A lower bound worked in full for CH₃PH, (3e, 3o)

The model geometry is Cs, with these bond lengths in Å: C–P 1.86; C–H1, C–H3 1.10; C–H2 1.10; P–H4 1.43. Angles: H2–C–P 110°, H1–C–P 111°, H4–P–C 95°. Dihedrals: H1–C–P–H4 60°, H2–C–P–H4 180°. H is the Coulomb Hamiltonian of 3 electrons in the 3 natural orbitals of a ²A″ CASSCF/cc-pVDZ solution, with 11 inner orbitals (9 a′, 2 a″) kept full.

Orbitals (Cs labels; main atomic weights):
1 (a′): σ(P–H4); H4 1s 49%, P 3p 46%
2 (a″): P 3p
3 (a′): σ*(P–H4); H4 1s 47%, P 3p 42%

With E_pq = Σ_σ a†_pσ a_qσ, and leaving out the constant energy of the nuclei and inner orbitals, H = Σ h_pq E_pq + ½ Σ (pq|rs)(E_pq E_rs − δ_qr E_ps). The integrals below, rounded to whole millihartrees (mEh), define this finite model, whose lower bounds say nothing about the continuum. Those not related to them by permutation symmetry are zero.
h₁₁ = −1432, h₂₂ = −1014, h₃₃ = −784, h₁₃ = 42
(11|11) = 563, (22|22) = 411, (33|33) = 570, (11|22) = 345, (11|33) = 545, (22|33) = 355
(12|12) = 16, (13|13) = 141, (23|23) = 20
(11|13) = −87, (12|23) = 14, (13|22) = 51, (13|33) = −99

Enclose its lowest doublet energy E by a trial state and a certificate short enough to check.

Energy bounds are rounded outwards (lower ones down, upper ones up), and floors on eigenvalues and the certificate's constant are rounded down. Gaps come from the printed energies.

The determinant Φ with occupations |210⟩ has E₀ = 2h₁₁ + h₂₂ + (11|11) + 2(11|22) − (12|12) = −2641. These orthogonal functions have its spin:
E₃₁²Φ/2, with coupling to Φ (13|13) = 141, lies −2h₁₁ + 2h₃₃ − (11|11) + (33|33) − 2(11|22) + 2(22|33) + (12|12) − (23|23) = 1319 above it
E₃₂E₂₁Φ, with squared norm 2 and coupling to Φ h₁₃ + (11|13) + (12|23) + (13|22) = 20
On Φ and these, H − E₀ has the lower triangle [0; 141, 1319; 20, −34, 1195]. The coefficients 1, −0.11, −0.02 give E ≤ −2641 − 15.5317/1.0129 ≤ −2656.33. Full CI, which is numerically exact, gives E ≤ −2656.552, so the correlation energy E₀ − E is 15.552 mEh.

On 3 electrons, H is a sum over pairs of K = (h + h′)/2 + v, where h and h′ act on the pair's two electrons and v is their repulsion. A doublet has on average 1.5 singlet and 1.5 triplet pairs. Each costs at least K's lowest eigenvalue for its spin (the D condition). The normalized pair 11 has 2×(−1432)/2 + 563 = −869.0, and 12 has (−1432 − 1014)/2 + 345 ± 16. Here are K's blocks, as rounded lower triangles, each with a floor on its eigenvalues that was proved by exact elimination.
Singlet 11, 13, 22, 33: [−869.0; −93.3, −422.0; 16.0, 19.8, −603.0; 141.0, −110.3, 20.0, −214.0] ≥ −909.2
Singlet 12, 23: [−862.0; 86.0, −524.0] ≥ −882.7
Triplet 12, 23: [−894.0; −58.0, −564.0] ≥ −903.9
Triplet 13: −704.0
So E ≥ −1.5×909.2 − 1.5×903.9 ≥ −2719.7, a gap of 406% of the correlation energy.

Holes give the Q condition. The full shell has the Fock elements F₁₁ = −1432 + 563 + 2×345 − 16 + 2×545 − 141 = 754, F₂₂ = −1014 + 411 + 2×345 − 16 + 2×355 − 20 = 761, F₃₃ = −784 + 570 + 2×545 − 141 + 2×355 − 20 = 1425 and F₁₃ = −56, and the energy tr(h + F) = −290. Its 3 holes have −F for h and the same repulsion, and form 1.5 singlet and 1.5 triplet pairs.
Singlet 11, 13, 22, 33: [−191.0; −83.4, −403.5; 16.0, 19.8, −350.0; 141.0, −100.4, 20.0, −855.0] ≥ −898.4
Singlet 12, 23: [−396.5; 93.0, −718.0] ≥ −743.0
Triplet 12, 23: [−428.5; −65.0, −758.0] ≥ −770.4
Triplet 13: −685.5
So E ≥ −290 − 1.5×898.4 − 1.5×770.4 = −2793.2, a gap of 879%.

Subtracting squares first does better. Let γ_pq = ⟨E_pq⟩ and Γ_pq,rs = Σ_στ ⟨a†_pσ a†_qτ a_sτ a_rσ⟩ = Γ_qp,sr = Γ_rs,pq in a real state, so that ⟨H⟩ = Σ h_pq γ_pq + ½ Σ (pr|qs) Γ_pq,rs. ‖B‖² is ⟨B†B⟩ summed over any spin components, P†_pq = a†_p↑a†_q↓ + a†_q↑a†_p↓ (one term if p = q), and σ_pq = a†_p σ a_q with Pauli's matrices.
s₁ = ‖P†₁₃ − 0.71P†₁₁ − 0.08P†₃₃‖² = 2.5105 − 1.5041γ₁₁ − 1.0064γ₃₃ + 1.58γ₁₃ + 0.25205Γ₁₁,₁₁ + Γ₁₃,₁₃ + Γ₁₃,₃₁ + 0.0032Γ₃₃,₃₃ − 1.42Γ₁₁,₁₃ + 0.0568Γ₁₁,₃₃ − 0.16Γ₁₃,₃₃
s₂ = ‖P†₂₂ + 0.23P†₁₁‖² = 1.0529 − 0.0529γ₁₁ − γ₂₂ + 0.02645Γ₁₁,₁₁ + 0.5Γ₂₂,₂₂ + 0.23Γ₁₁,₂₂
s₃ = ‖σ₁₃ − 0.11σ₃₁ − 0.04σ₂₂‖² = 0.0363γ₁₁ + 0.0048γ₂₂ + 3γ₃₃ − 2.0242Γ₁₃,₁₃ − 1.0121Γ₁₃,₃₁ − 0.0048Γ₂₂,₂₂ + 0.66Γ₁₁,₃₃ + 0.1424Γ₁₂,₂₃ + 0.0712Γ₁₂,₃₂

In ⟨H⟩ − 164.9s₁ − 56.9s₂ − 182.4s₃, these coefficients change:
constant: −2.5105×164.9 − 1.0529×56.9 ≥ −473.9
γ₁₁: −1432 + 1.5041×164.9 + 0.0529×56.9 − 0.0363×182.4 ≈ −1187.59
γ₂₂: −1014 + 56.9 − 0.0048×182.4 ≈ −957.98
γ₃₃: −784 + 1.0064×164.9 − 3×182.4 ≈ −1165.24
γ₁₃: 84 − 1.58×164.9 ≈ −176.54
Γ₁₁,₁₁: 281.5 − 0.25205×164.9 − 0.02645×56.9 ≈ 238.43
Γ₁₃,₁₃: 545 − 164.9 + 2.0242×182.4 ≈ 749.31
Γ₁₃,₃₁: 141 − 164.9 + 1.0121×182.4 ≈ 160.71
Γ₂₂,₂₂: 205.5 − 0.5×56.9 + 0.0048×182.4 ≈ 177.93
Γ₃₃,₃₃: 285 − 0.0032×164.9 ≈ 284.47
Γ₁₁,₁₃: −174 + 1.42×164.9 ≈ 60.16
Γ₁₁,₂₂: 16 − 0.23×56.9 ≈ 2.91
Γ₁₁,₃₃: 141 − 0.0568×164.9 − 0.66×182.4 ≈ 11.25
Γ₁₂,₂₃: 28 − 0.1424×182.4 ≈ 2.03
Γ₁₂,₃₂: 102 − 0.0712×182.4 ≈ 89.01
Γ₁₃,₃₃: −198 + 0.16×164.9 ≈ −171.62
Sharing each, unrounded, among its equal moments gives new integrals, and a new K.
Singlet 11, 13, 22, 33: [−710.72; −19.88, −266.39; 2.91, 19.80, −602.12; 11.25, −183.77, 20.00, −596.30] ≥ −711.88
Singlet 12, 23: [−711.78; 1.38, −686.61] ≥ −711.86
Triplet 12, 23: [−743.78; 0.64, −726.61] ≥ −743.81
Triplet 13: at least −587.81
So E ≥ −473.9 − 1.5×711.88 − 1.5×743.81 ≥ −2657.44, a gap of 5.7%, and with the short trial state −2657.44 ≤ E ≤ −2656.33.

What each square buys, with the weights optimized afresh each time:
square | E ≥ with those up to it | E ≥ with all but it
s₁ | −2672.3 | −2716.4
s₂ | −2669.8 | −2672.3
s₃ | −2657.4 | −2669.8

A semidefinite program over all squares of aa, a†a† and a†a (DQG) certifies −2656.748 (a gap of 1.3%, in 0.05 s). Adding T1 and T2′, the sums of two squares of cubic operators whose three-electron terms cancel, gives −2656.553 (exact but for rounding).